Delsarte–Yudin bounds for 23 particles on the sphere S² with the soft-core repulsion 1/(1 + (r/1.2)⁶)

N = 23 classical particles lie on the unit sphere in ℝ³, and r is the chord between two. The energy E sums 1/(1 + (r/1.2)⁶) over all 253 pairs, and E₀ is its minimum. Particles may coincide.

Bounds are rounded outwards (lower ones down, upper ones up). Gaps and the slack on the trial come from the printed bounds.

Write 1/(1 + (r/1.2)⁶) as f(t), with t = x·y = 1 − r²/2. The zonal polynomials of S² are P₁ = t, P₂ = (3t² − 1)/2, P₃ = (5t³ − 3t)/2, P₄ = (35t⁴ − 30t² + 3)/8, P₅ = (63t⁵ − 70t³ + 15t)/8, … By the addition theorem, each structure factor S_k = 1 + (2/23) Σ_pairs P_k(t) is a sum of squares. For h = Σ c_k P_k,
E = 264.5 c₀ − 11.5 h(1) + Σ_pairs (f − h) + 11.5 Σ_(k≥1) c_k S_k,
so E₀ ≥ 264.5 c₀ − 11.5 h(1) if h ≤ f and c₁, c₂, … ≥ 0. Numerically f = 0.412 + 0.574 P₁ + 0.196 P₂ − 0.0817 P₃ − 0.106 P₄ − 0.0310 P₅ + 0.0170 P₆ + … The negative P₃ term rules out h = f.

Linear programs find h, and interval arithmetic proves h ≤ f. The dual optimum (uncertified) gives a particle w partners at each contact point t, and its first negative S_k shows the least degree worth trying next.
degree | t (w) with w ≥ 0.01 | f(t) | lower bound | next S_k ≤ −0.002 (k ≤ 30) | seconds
1 | −0.045 (22) | 0.246 | 62.2 | S₂ = −9.9 | 0.06
2 | −1 (2.2), −0.178 (15.8), 1 (4) | 0.045, 0.186, 1 | 80.87 | S₅ = −1.7 | 0.03
5 | −0.939 (2.5), −0.173 (15.5), 1 (4) | 0.049, 0.188, 1 | 81.032 | – | 0.07

The best of 300 descents puts the particles on 4 sites, to within r = 0.02: 3 sites holding 6 and 1 site holding 5. Pairs of sites lie at t = −0.356 (×3), −0.310 (×3). Its S_k start 0.015, 0.086, 13, 5.9, 0.11, 9.1. Its verified energy gives 81.032 ≤ E₀ ≤ 81.882. Random positions average 104.34, so the correlation energy (the amount that the upper bound saves) is 22.46. Relative to the correlation energy, the gap is 88% at degree 1, 4.5% at 2 and 3.8% at 5.

A short certificate is exactly
h = 0.3497 + 0.469 P₁ + 0.172 P₂ + 0.009 P₅,
with h ≤ f proved on 13 subintervals. It has h(1) = 0.9997 against f(1) = 1, so E₀ ≥ 80.999. Its slack on the trial is 0.883. From unrounded values, the S_k supply 29.5% of that, including S₁ (8.9%) and S₂ (19.3%). The table shares out the rest, assigning the trial's pairs to the nearest local minimum of f − h.
t | P₁, P₂, P₅ | f | h | pairs | share of slack
−0.948 | −0.948, 0.848, −0.352 | 0.0481 | 0.0478 | 0 | 0%
−0.174 | −0.174, −0.455, −0.281 | 0.1874 | 0.1874 | 198 | 68.6%
1 | 1, 1, 1 | 1.0000 | 0.9997 | 55 | 1.9%

The same h gives E₀ ≥ 0.17485N² − 0.49985N for every N.
N | lower | trial's sites × occupancy | upper
21 | 66.612 | 1×6 + 3×5 | 67.400
22 | 73.630 | 2×6 + 2×5 | 74.556
23 | 80.999 | 3×6 + 1×5 | 81.882
24 | 88.717 | 4×6 | 89.386
25 | 96.78 | 1×7 + 3×6 | 97.79

Must particles come close? If all pairs have r ≥ r₀, h ≤ f is only needed there, and degree 30 gives E ≥ 81.097 for r₀ = 0.05, E ≥ 81.360 for r₀ = 0.1 and E ≥ 83.06 for r₀ = 0.2. The last exceeds the upper bound, so every ground state has a pair with r < 0.2.